Effective mass along ∇y from the ground state's density, in a face-centred orthorhombic lattice with space group Fdd2

In the infinite continuum, H = −∇² + (∇²√ρ)/√ρ has ground state √ρ, where

ρ = 1 − 0.25 C₁ − 0.5 C₂
C₁ = cos(x + y) cos z + cos(x − y) sin z
C₂ = cos 2x cos 2z

The coordinates are the phases of the reciprocal basis vectors, in which ∇² = ∂x² + 1.5∂y² + 2∂z². For small k along ∇y the lowest band is φ|k|². Bound φ = m/m*, which is also a mean-field condensate's superfluid fraction at this density.

Bounds are rounded outwards (lower ones down, upper ones up). Percentages come from the printed numbers.

For periodic u, the state √ρ exp(iκ(y + u)) has energy κ²J, where J = ⟨ρ|∇(y + u)|²⟩ is a mean over the cell. The best u is exact to order κ², so φ = min J/1.5. Subdividing the cell proves 0.23 ≤ ρ ≤ 1.77, so φ ≥ 0.23. By Cauchy–Schwarz, any conserved current also gives a lower bound. A uniform one gives φ ≥ 1/⟨1/ρ⟩ ≥ 0.88, and straight streamlines (Leggett) the mean of each line's harmonic mean, φ ≥ 0.96. At fixed y, ρ averages to 1, so no u(y) improves on φ ≤ 1.

Any u has a residual r = ∇·ρ∇(y + u), and correcting it would lower J by exactly ⟨r (−∇·ρ∇)⁻¹ r⟩. Replacing ρ there by its extremes puts the minimum between J − R/0.23 and J − R/1.77, where R = ⟨r (−∇²)⁻¹ r⟩. These eight waves are needed, with −∇²f = tf:

wave | t | mean square
f₁ = sin(x + y) cos z − sin(x − y) sin z | 4.5 | 1/2
f₂ = sin(x + y) sin z + sin(x − y) cos z | 4.5 | 1/2
f₃ = cos 2x sin 2y | 10 | 1/4
f₄ = sin(3x + y) cos z + sin(3x − y) sin z | 12.5 | 1/2
f₅ = sin 2y sin 2z | 14 | 1/4
f₆ = sin 2x cos 2y cos 2z | 18 | 1/8
f₇ = sin(x + y) sin 3z − sin(x − y) cos 3z | 20.5 | 1/2
f₈ = sin(3x + y) cos 3z − sin(3x − y) sin 3z | 28.5 | 1/2

∇y·∇C₁ = −1.5 f₁ and ∇y·∇C₂ = 0. So u = 0 has r = 0.375 f₁ and R = 0.375²×(1/2)/4.5 ≈ 0.01563, giving 0.954 ≤ φ ≤ 0.995, which gains nothing from below. Next vary u in f₁.

−∇·(C₁∇f₁) = (5/2) f₃ + (7/2) f₅ + (9/2) f₆
−∇·(C₂∇f₁) = (3/8) f₂ + (5/8) f₄ + (13/8) f₇ + (21/8) f₈

With coefficient c₁, J = 1.5 − 0.375 c₁ + 2.25 c₁². Near its minimum, u = 0.083 f₁ has J ≈ 1.48438 and
r = 0.0015 f₁ + 0.0155625 f₂ + 0.051875 f₃ + 0.0259375 f₄ + 0.072625 f₅ + 0.093375 f₆ + 0.0674375 f₇ + 0.1089375 f₈.
Then R ≈ 0.000595 (its largest parts being 35% from f₈, 19% from f₇ and 16% from f₅), so 0.9878 ≤ φ ≤ 0.9894. The best u has the symmetry of ∇y·∇ρ, and all such waves up to a cutoff give:

symmetrized waves in u | J/1.5 ≤ | φ ≥ | φ ≤ | width/(1 − φ) | time
3 with t ≤ 4.5 | 0.9896 | 0.9878 | 0.9894 | 15% | 0.8 ms
8 with t ≤ 14 | 0.9895 | 0.9882 | 0.9893 | 10% | 0.7 ms
18 with t ≤ 24 | 0.98932 | 0.98862 | 0.98923 | 5.6% | 0.7 ms
41 with t ≤ 40.5 | 0.989152 | 0.989059 | 0.989140 | 0.74% | 1 ms
94 with t ≤ 72 | 0.989131 | 0.989110 | 0.989128 | 0.17% | 2 ms
209 with t ≤ 124.5 | 0.9891249 | 0.9891237 | 0.9891248 | 0.010% | 4 ms
463 with t ≤ 212.5 | 0.98912453 | 0.98912444 | 0.98912452 | 0.00074% | 12 ms

So 1.01099505 ≤ m*/m ≤ 1.01099514. Second order in ρ − 1 gives 1 − 0.01563/1.5, which is provably too high, by about 4.2% of 1 − φ. Along ∇x, φ lies in [0.9704, 0.9705], so that direction is heavier. Along ∇z, φ lies in [0.9396, 0.9397], so that direction is heavier.

Changing the modulation gives:

ρ | second order | certified φ
1 − 0.125 C₁ − 0.25 C₂ | 0.9974 | [0.9973, 0.9974]
1 − 0.5 C₂ | 1 | 1
1 − 0.25 C₁ | 0.9896 | [0.9894, 0.9895]